Two electrons and a fixed charge of −2 in a trap, lowest ¹Pᵉ state: a lower bound from the local energy, built term by term

Electrons 1 and 2 move around a fixed centre of charge −2. Their distances from it are a and b, and from each other u, and ∇ acts on the coordinates of both. A harmonic trap of frequency 3 pulls both towards the centre. E is the lowest level with orbital angular momentum 1 and even parity whose spatial wave function is symmetric in 1 and 2. In atomic units
  H = −∇²/2 + V, with V = 2/a + 2/b + 1/u + 9a²/2 + 9b²/2.
A large variational calculation gives E ≈ 26.43117 (computed). The task is to prove a lower bound without a basis set.

Use Hylleraas's coordinates s = a + b, t = a − b and u. Let p = ab, and let c = (a² + b² − u²)/(2ab) be the cosine of the angle at the centre. So V = 1/u + 2s/p + 9s²/4 + 9t²/4, and the configurations are |t| ≤ u ≤ s. The Cartesian coordinates x₁, y₁, x₂, y₂ are measured from the centre. The lowest state with angular momentum 0 about the z axis is unique and has no nodes beyond those that its symmetry forces, so it is χ times a function of s, t and u that is even in t, where χ = (x₁y₂ − y₁x₂)st. As ∇²χ = 0, ∇²(χf) = χΔf, where Δf = ∇²f + 2∇χ·∇f/χ. Then
  |∇s|² = 2, |∇t|² = 2, |∇u|² = 2, ∇s·∇t = 0, ∇s·∇u = s(1 − c)/u, ∇t·∇u = t(1 + c)/u, Δs = 4/s + 4s/p, Δt = 4/t − 4t/p, Δu = 12/u.

The local energy of φ = χ exp(−S) is
  W = Hφ/φ = V + ΔS/2 − |∇S|²/2.
For any state ψ of this form, integration by parts gives ⟨ψ|H − W|ψ⟩ = ∫|∇ψ − ψ∇φ/φ|²/2 ≥ 0, so E ≥ inf W (Barta's inequality). Here S must be finite inside the region. It may have cusps, but no kink across a surface, which would add a delta function to W. W is concave in the coefficients of S, so optimizing them is a convex problem with one constraint for each configuration, and only a few constraints are active. Adding a multiple of f to S changes W at the rate Δf/2 − ∇S·∇f. It can raise the best bound by at most its coefficient times the sum of these rates, weighted by the active constraints' Lagrange multipliers. Limits are for ε → 0⁺. Where W diverges, the constraint is that its leading coefficient is not negative, and the rates are those of that coefficient. The rates use the printed coefficients. Multipliers and optimized values are only computed. The multipliers add up to 1, apart from those where W diverges, and negligible ones are left out. “Proved” means that W ≥ the bound, with its denominators cleared, was verified rigorously for all configurations by Bernstein subdivision. Proved bounds are rounded down, and the gaps and their percentages come from the bounds and E as printed.

Start with S = αs + βu + γ(a² + b²), for which
  W = 2α/s + (6β + 1)/u + 10γ − β² + 2γa/s + 2γa/t + 2γb/s − 2γb/t + 2(α + 1)s/p + 9s²/4 + 9t²/4 − (α + γa + γb)² − (γa − γb)² − βs(1 − c)(α + γa + γb)/u − βt(1 + c)(γa − γb)/u.
With γ = 1.5, β = −0.08 and α = −0.4, E ≥ 25.86 is proved, which leaves a gap of 0.57 to the computed E.
At the optimum, the active constraints are:
  (1) s = 1.97, t = 0, u = 1.54 (103° apart as seen from the centre): multiplier 1
  (2) s = 1/ε, t = 0, u = 1/ε (both far away, in line on opposite sides of the centre): ε²W → 9/4 − γ², multiplier 1.3

Each new term comes from a scan of simple ones, with constants sized from the variational wave function. Every candidate in turn is added, with all the coefficients roughly optimized, and one is picked by how much of the gap it closes, with a penalty for a long Δf. The other candidates shown are sampled afterwards, favouring those that gain, but leaving out any that beat it or nearly tie. Pairs of the candidates shown are tried too, though some may be skipped. A pair is kept only if it looks clearly better than those tried that include the term picked and have no tiny coefficient. The search also tries dropping a term that it added earlier, or changing any constant in it. These tries are reported only when they are adopted.

Round 1. About 100 candidates are tried for a term δf, including these:
  f = ln(0.5 + t²), Δf = 12/(0.5 + t²) − 8t²/(p(0.5 + t²)) − 8t²/(0.5 + t²)².
  f = ln(20 + s² + t²), Δf = 16(70 + 3s² + 3t²)/(20 + s² + t²)².
  f = ln(2 + t²), Δf = 12/(2 + t²) − 8t²/(p(2 + t²)) − 8t²/(2 + t²)².
  f = t²/(1 + s), Δf = 12/(1 + s) − 8t²/(p(1 + s)) − 4t²/(s(1 + s)²) − 4st²/(p(1 + s)²) + 4t²/(1 + s)³.
One more from the sample is left out, because its weighted sum of rates is unreliable.
With all the coefficients optimized again:
  f | rates at (1), (2) | weighted sum | best δ | bound
  ln(0.5 + t²) | 12, 0 | 12 | 0.047 | 26.16
  ln(20 + s² + t²) | 0.32, 0 | 0.32 | 2.2 | 26.32
  ln(2 + t²) | 3, 0 | 3 | 0.14 | 26.22
  t²/(1 + s) | 2.0, 0 | 2 | 0.20 | 26.28
Keep ln(20 + s² + t²), so that S = αs + βu + γ(a² + b²) + δ ln(20 + s² + t²).
With δ = 2, γ = 1.46, β = −0.09 and α = −0.655, E ≥ 26.315 is proved, which leaves a gap of 0.12.
At the optimum, the active constraints are:
  (1) s = 2.32, t = 0.94, u = 1.53 (69° apart as seen from the centre): multiplier 0.75
  (2) s = 1.48, t = 0, u = 1.48 (in line on opposite sides of the centre): multiplier 0.25

Round 2. About 90 candidates are tried for a term ηf, including these:
  f = t⁴/s³, Δf = 40t²/s³ + 12t⁴/s⁵ − 28t⁴/(s³p).
  f = t²/(1 + s)³, Δf = 12/(1 + s)³ − 8t²/(p(1 + s)³) − 12t²/(s(1 + s)⁴) − 12st²/(p(1 + s)⁴) + 24t²/(1 + s)⁵.
  f = t²u/(1 + s)², Δf = 4t²(4 + c)/(u(1 + s)²) + 12u/(1 + s)² − 8t²u/(p(1 + s)²) + 4st²(c − 1)/(u(1 + s)³) − 8t²u/(s(1 + s)³) − 8st²u/(p(1 + s)³) + 12t²u/(1 + s)⁴.
  f = u³/(5 + s)², Δf = 48u/(5 + s)² − 12su(1 − c)/(5 + s)³ − 8u³/(s(5 + s)³) − 8su³/(p(5 + s)³) + 12u³/(5 + s)⁴.
  f = 1/(10 + s + u), Δf = −4/(s(10 + s + u)²) − 12/(u(10 + s + u)²) − 4s/(p(10 + s + u)²) + 8/(10 + s + u)³ + 4s(1 − c)/(u(10 + s + u)³).
  f = t²/(1 + s)², Δf = 12/(1 + s)² − 8t²/(p(1 + s)²) − 8t²/(s(1 + s)³) − 8st²/(p(1 + s)³) + 12t²/(1 + s)⁴.
  f = t²/(5 + u)², Δf = 12/(5 + u)² − 8t²/(p(5 + u)²) − 8t²(4 + c)/(u(5 + u)³) + 12t²/(5 + u)⁴.
With all the coefficients optimized again:
  f | rates at (1), (2) | weighted sum | best η | bound
  t⁴/s³ | 0.41, 0 | 0.31 | 0.034 | 26.324
  t²/(1 + s)³ | −0.024, 0.39 | 0.080 | 0.38 | 26.343
  t²u/(1 + s)² | −0.15, 1.4 | 0.24 | 0.050 | 26.325
  u³/(5 + s)² | 0.14, 0.15 | 0.14 | 0.12 | 26.333
  1/(10 + s + u) | 0.0089, −0.021 | 0.0014 | 13 | 26.334
  t²/(1 + s)² | −0.15, 0.98 | 0.13 | 0.17 | 26.334
  t²/(5 + u)² | −0.070, 0.14 | −0.018 | −0.46 | 26.322
Keep t²/(1 + s)³, so that S = αs + βu + γ(a² + b²) + δ ln(20 + s² + t²) + ηt²/(1 + s)³.
With η = 0.4, δ = 1.3, γ = 1.5, β = −0.09 and α = −0.63, E ≥ 26.34 is proved, which leaves a gap of 0.091.
At the optimum, the active constraints are:
  (1) s = 2.14, t = 0.85, u = 1.52 (80° apart as seen from the centre): multiplier 0.94
  (2) s = 1.65, t = 0.07, u = 1.45 (123° apart as seen from the centre): multiplier 0.06
  (3) s = 1/ε, t = 0, u = 1/ε (both far away, in line on opposite sides of the centre): ε²W → 9/4 − γ², multiplier 0.12

Round 3. About 90 candidates are tried for a term ζf, including these:
  f = t²/(5 + u)².
  f = t², Δf = 12 − 8t²/p.
  f = ln(2 + t²).
  f = ln(10 + u²), Δf = 28/(10 + u²) − 8u²/(10 + u²)².
  f = s²/(5 + s), Δf = 12/(5 + s) + 8s²/(p(5 + s)) − 12s/(5 + s)² − 4s³/(p(5 + s)²) + 4s²/(5 + s)³.
  f = ln(10 + s + u), Δf = 4/(s(10 + s + u)) + 12/(u(10 + s + u)) + 4s/(p(10 + s + u)) − 4/(10 + s + u)² − 2s(1 − c)/(u(10 + s + u)²).
  f = t²u/(5 + s)³, Δf = 4t²(4 + c)/(u(5 + s)³) + 12u/(5 + s)³ − 8t²u/(p(5 + s)³) + 6st²(c − 1)/(u(5 + s)⁴) − 12t²u/(s(5 + s)⁴) − 12st²u/(p(5 + s)⁴) + 24t²u/(5 + s)⁵.
The rates are left out, because not all their weighted sums are reliable.
With all the coefficients optimized again:
  f | best ζ | bound
  t²/(5 + u)² | −1.3 | 26.381
  t² | −0.035 | 26.379
  ln(2 + t²) | −0.051 | 26.371
  ln(10 + u²) | 0.23 | 26.365
  s²/(5 + s) | 0.32 | 26.381
  ln(10 + s + u) | −3.0 | 26.389
  t²u/(5 + s)³ | −3.4 | 26.347
Keep ln(10 + s + u), so that S = αs + βu + γ(a² + b²) + δ ln(20 + s² + t²) + ηt²/(1 + s)³ + ζ ln(10 + s + u).
With ζ = −3, η = 0.87, δ = 0.9, γ = 1.499, β = 0.134 and α = −0.333, E ≥ 26.388 is proved, which leaves a gap of 0.043.
At the optimum, the active constraints are:
  (1) s = 2.01, t = 0.73, u = 1.4 (79° apart as seen from the centre): multiplier 0.85
  (2) s = 2.78, t = 1.23, u = 2.78 (in line on opposite sides of the centre): multiplier 0.15
  (3) s = 1/ε, t = 0, u = 1/ε (both far away, in line on opposite sides of the centre): ε²W → 9/4 − γ², multiplier 0.04
  (4) s = ε + ε², t = 0, u = ε² (both at the centre, in the same direction from the centre): ε²W → 6β + 3ζ/5 + 1, multiplier 0.027
  (5) s = 0.6 + ε, t = 0.6, u = 0.6 (electron 2 at the centre, in line on the same side of the centre): εW → 4α + 5ζ/14 − 1875η/1024 + 4, multiplier 0.0078

Round 4. About 90 candidates are tried for a term κf, including these:
  f = u/(5 + s)², Δf = 12/(u(5 + s)²) − 4s(1 − c)/(u(5 + s)³) − 8u/(s(5 + s)³) − 8su/(p(5 + s)³) + 12u/(5 + s)⁴.
  f = ln(2 + t²).
  f = t²/(10 + s + u), Δf = 12/(10 + s + u) − 8t²/(p(10 + s + u)) − 4t²/(s(10 + s + u)²) − 4t²(4 + c)/(u(10 + s + u)²) − 4st²/(p(10 + s + u)²) + 4st²(1 − c)/(u(10 + s + u)³) + 8t²/(10 + s + u)³.
  f = su, Δf = 2s(7 − c)/u + 4u/s + 4su/p.
  f = t⁴/(1 + s)³, Δf = 40t²/(1 + s)³ − 16t⁴/(p(1 + s)³) − 12t⁴/(s(1 + s)⁴) − 12st⁴/(p(1 + s)⁴) + 24t⁴/(1 + s)⁵.
With all the coefficients optimized again:
  f | rates at (1), (2), (3), (4), (5) | weighted sum | best κ | bound
  u/(5 + s)² | 0.0069, −0.054, 0, 0.24, −0.027 | 0.0040 | 4.7 | 26.402
  ln(2 + t²) | −0.27, −2.6, 0, 0, −2.0 | −0.64 | −0.038 | 26.404
  t²/(10 + s + u) | 0.0049, −0.43, 0, 0, −0.44 | −0.064 | −0.27 | 26.401
  su | 3.3, −22, −6.0, 0, 2.4 | −0.72 | no gain (meaning under about 1% of what is left to gain)
  t⁴/(1 + s)³ | 0.17, −0.056, 0, 0, −1.1 | 0.13 | 0.060 | 26.394
Keep ln(2 + t²), so that S = αs + βu + γ(a² + b²) + δ ln(20 + s² + t²) + ηt²/(1 + s)³ + ζ ln(10 + s + u) + κ ln(2 + t²).
With κ = −0.04, ζ = −3, η = 0.71, δ = 2, γ = 1.4527, β = 0.1334 and α = −0.427, E ≥ 26.402 is proved, which leaves a gap of 0.029.
At the optimum, the active constraints are:
  (1) s = 1.84, t = 0.01, u = 1.12 (75° apart as seen from the centre): multiplier 0.47
  (2) s = 2.33, t = 1.09, u = 1.84 (92° apart as seen from the centre): multiplier 0.36
  (3) s = 2.53, t = 1.25, u = 2.53 (in line on opposite sides of the centre): multiplier 0.17
  (4) s = 0.6 + ε, t = 0.6, u = 0.6 (electron 2 at the centre, in line on the same side of the centre): εW → 4α + 5ζ/14 − 1875η/1024 − 120κ/59 + 4, multiplier 0.036
  (5) s = ε + ε², t = 0, u = ε² (both at the centre, in the same direction from the centre): ε²W → 6β + 3ζ/5 + 1, multiplier 0.00061

Round 5. About 80 candidates are tried for a term νf, including these:
  f = t²/(2 + t²), Δf = 12/(2 + t²) − 8t²/(p(2 + t²)) − 28t²/(2 + t²)² + 8t⁴/(p(2 + t²)²) + 16t⁴/(2 + t²)³.
  f = t².
  f = t⁴/(1 + s)⁴, Δf = 40t²/(1 + s)⁴ − 16t⁴/(p(1 + s)⁴) − 16t⁴/(s(1 + s)⁵) − 16st⁴/(p(1 + s)⁵) + 40t⁴/(1 + s)⁶.
  f = s², Δf = 12 + 8s²/p.
With all the coefficients optimized again:
  f | rates at (1), (2), (3), (4), (5) | weighted sum | best ν | bound
  t²/(2 + t²) | 3.0, −1.8, −2.0, −1.7, 0 | 0.36 | 0.028 | 26.4105
  t² | 6.0, −6.1, −9.2, −4.8, 0 | −1.1 | −0.0096 | 26.4088
  t⁴/(1 + s)⁴ | 0.000031, −0.0083, −0.050, −0.73, 0 | −0.038 | −0.12 | 26.4059
  s² | 5.3, −1.7, −6.5, 4.8, 0 | 0.95 | 0.0098 | 26.4088
Keep t²/(2 + t²), so that S = αs + βu + γ(a² + b²) + δ ln(20 + s² + t²) + ηt²/(1 + s)³ + ζ ln(10 + s + u) + κ ln(2 + t²) + νt²/(2 + t²).
With ν = 0.03, κ = −0.08, ζ = −2.4, η = 0.7, δ = 1.76, γ = 1.484, β = 0.089 and α = −0.492, E ≥ 26.409 is proved, which leaves a gap of 0.022.
At the optimum, the active constraints are:
  (1) s = 2.2, t = 0.59, u = 1.53 (84° apart as seen from the centre): multiplier 0.458
  (2) s = 2.51, t = 1.14, u = 1.98 (93° apart as seen from the centre): multiplier 0.3
  (3) s = 1.53, t = 0.4, u = 1.09 (87° apart as seen from the centre): multiplier 0.22
  (4) s = 2.4, t = 0, u = 1.6 (84° apart as seen from the centre): multiplier 0.02
  (5) s = 0.61, t = 0.56, u = 0.61 (in line on opposite sides of the centre): multiplier 0.002

Round 6. About 70 candidates are tried for a term τf, including these:
  f = ln(10 + u²).
  f = ln(2 + u), Δf = 12/(u(2 + u)) − 2/(2 + u)².
  f = t²/(2 + s²), Δf = 12/(2 + s²) − 8t²/(p(2 + s²)) − 12t²/(2 + s²)² − 8s²t²/(p(2 + s²)²) + 16s²t²/(2 + s²)³.
  f = u²/s, Δf = 4(6 + c)/s − 4u²/(sp).
With all the coefficients optimized again:
  f | rates at (1), (2), (3), (4), (5) | weighted sum | best τ | bound
  ln(10 + u²) | 0.097, −0.59, 0.73, −0.0042, 1.3 | 0.031 | 0.21 | 26.4163
  ln(2 + u) | −0.084, −0.64, 0.88, −0.18, 3.6 | −0.033 | −0.28 | 26.4147
  t²/(2 + s²) | 0.43, −0.52, 0.80, 0.77, −41 | 0.15 | 0.054 | 26.4144
  u²/s | 0.94, −2.0, 3.3, 0.91, −67 | 0.44 | 0.0050 | 26.4120
Keep ln(10 + u²), so that S = αs + βu + γ(a² + b²) + δ ln(20 + s² + t²) + ηt²/(1 + s)³ + ζ ln(10 + s + u) + κ ln(2 + t²) + νt²/(2 + t²) + τ ln(10 + u²).
With τ = 0.21, ν = 0.06, κ = −0.124, ζ = −0.7, η = 0.7, δ = 1.8, γ = 1.4975, β = −0.0893 and α = −0.6522, E ≥ 26.4158 is proved, which leaves a gap of 0.015.

In all, S = −0.6522s − 0.0893u + 1.4975(a² + b²) + 1.8 ln(20 + s² + t²) + 0.7t²/(1 + s)³ − 0.7 ln(10 + s + u) − 0.124 ln(2 + t²) + 0.06t²/(2 + t²) + 0.21 ln(10 + u²)
gives E ≥ 26.4158. The gap is 2.7% of the first one. Optimized, all the terms give 26.4163, and leaving out one that was added earlier would give:
  without ln(20 + s² + t²): 26.356
  without t²/(1 + s)³: 26.346
  without ln(10 + s + u): 26.411
  without ln(2 + t²): 26.397
  without t²/(2 + t²): 26.404